First stop band for sound in a laminate of three layers

Longitudinal waves cross an infinite laminate of period 1, obeying −(p u′)′ = λ w u with λ = (2πν)². Its layers have thicknesses d = 0.2, 0.2 and 0.6, moduli p = 50, 4 and 10, and densities w = 1, 1 and 3. Bound the frequencies ν₁ and ν₂ at the edges of the first gap.

Bounds are rounded outwards (lower ones down, upper ones up). Percentages come from the printed numbers, and those after “at least” are rounded down.

The edges are the two lowest antiperiodic eigenvalues λⱼ = 1/xⱼ, and by Hadamard's theorem the period's transfer matrix has (2 + tr T)/4 = Π(1 − λxⱼ). A layer with r = d/p, m = wd and φ² = λrm multiplies (u, pu′) by [[cos φ, r sin φ/φ], [−λm sin φ/φ, cos φ]]. The running product T is a power series with exact rational coefficients, shown here cut short and rounded:

through layer | r | m | T₁₁ | T₁₂ | T₂₁ | T₂₂
1 | 0.004 | 0.2 | 1 − 0.0004λ + 2.6667×10⁻⁸λ² | 0.004 − 5.3333×10⁻⁷λ | −0.2λ + 2.6667×10⁻⁵λ² | 1 − 0.0004λ + 2.6667×10⁻⁸λ²
2 | 0.05 | 0.2 | 1 − 0.0154λ + 2.4193×10⁻⁵λ² | 0.054 − 0.00012387λ | −0.4λ + 0.00144λ² | 1 − 0.0062λ + 7.6333×10⁻⁶λ²
3 | 0.06 | 1.8 | 1 − 0.0934λ + 0.0018602λ² | 0.114 − 0.0044919λ | −2.2λ + 0.08316λ² | 1 − 0.1574λ + 0.0028010λ²

The full, unrounded product has
(2 + tr T)/4 ≈ 1 − 0.0627 λ + 0.00116530 λ² − 8.33275×10⁻⁶ λ³ + 3.14777×10⁻⁸ λ⁴ − 7.35776×10⁻¹¹ λ⁵ + …

The xⱼ are the Green's operator's eigenvalues, all positive, and Newton's identities give its traces sₙ = Σ xⱼⁿ:
s₁ = Σr Σm/4 = 0.114×2.2/4 = 0.0627
s₂ ≈ 0.0627 s₁ − 0.00116530 × 2 ≈ 0.00160069
s₃ ≈ 0.0627 s₂ − 0.00116530 s₁ + 8.33275×10⁻⁶ × 3 ≈ 5.22972×10⁻⁵
s₄ ≈ 0.0627 s₃ − 0.00116530 s₂ + 8.33275×10⁻⁶ s₁ − 3.14777×10⁻⁸ × 4 ≈ 1.81030×10⁻⁶
s₅ ≈ 0.0627 s₄ − 0.00116530 s₃ + 8.33275×10⁻⁶ s₂ − 3.14777×10⁻⁸ s₁ + 7.35776×10⁻¹¹ × 5 ≈ 6.42963×10⁻⁸

Since x₁ ≤ s₁, ν₁ ≥ 0.635 (Lyapunov, Krein). The ratio sₙ/sₙ₋₁ bounds x₁ from below, being a weighted mean of the xⱼ. Likewise the roots of (s₃ − xs₂)(s₅ − xs₄) = (s₄ − xs₃)² are Ritz values, and bound x₁ and x₂ from below. From these s₂ to s₅, x² − 0.050665x + 0.00052436 ≈ 0, so x₁ ≥ 0.036166 and x₂ ≥ 0.0144. Each leaves less of s₅ for the other: x₁⁵ + x₂⁵ ≤ s₅, with x₂ ≤ x₁, gives x₁ ≤ 0.036375 and x₂ ≤ 0.0190. The exact traces confirm all four. Without rounding, in terms of ν = 1/(2π√x), and ending at other traces, against a true gap of about 0.40849 (uncertified, from the roots of 2 + tr T):

last trace | ν₁ | ν₂ | share of the gap proved
1 | ≥ 0.635 | ≥ 0.898 | none
2 | [0.795, 0.997] | ≥ 0.946 | none
3 | [0.823, 0.881] | ≥ 0.988 | 26.2%
4 | [0.831, 0.850] | [1.04, 1.98] | 46.5%
5 | [0.8345, 0.8369] | [1.15, 1.33] | 76.6%
6 | [0.83516, 0.83535] | [1.224, 1.255] | 95.1%
7 | [0.835219, 0.835233] | [1.2403, 1.2455] | 99.2%
8 | [0.8352239, 0.8352249] | [1.24316, 1.24399] | 99.9%
9 | [0.8352242, 0.8352243] | [1.24362, 1.24376] | 99.98%

Nine traces take 24 ms and forbid 0.8352243 < ν < 1.24362, a band 39% as wide as its central frequency. By their upper bounds, the two edges supply at least 57% and 26% of s₁, and 91% and 8.3% of s₃. The travel time is Σ√(rm) ≈ 0.0283 + 0.100 + 0.329, so Bragg's condition gives ν ≈ 1.09, inside the gap.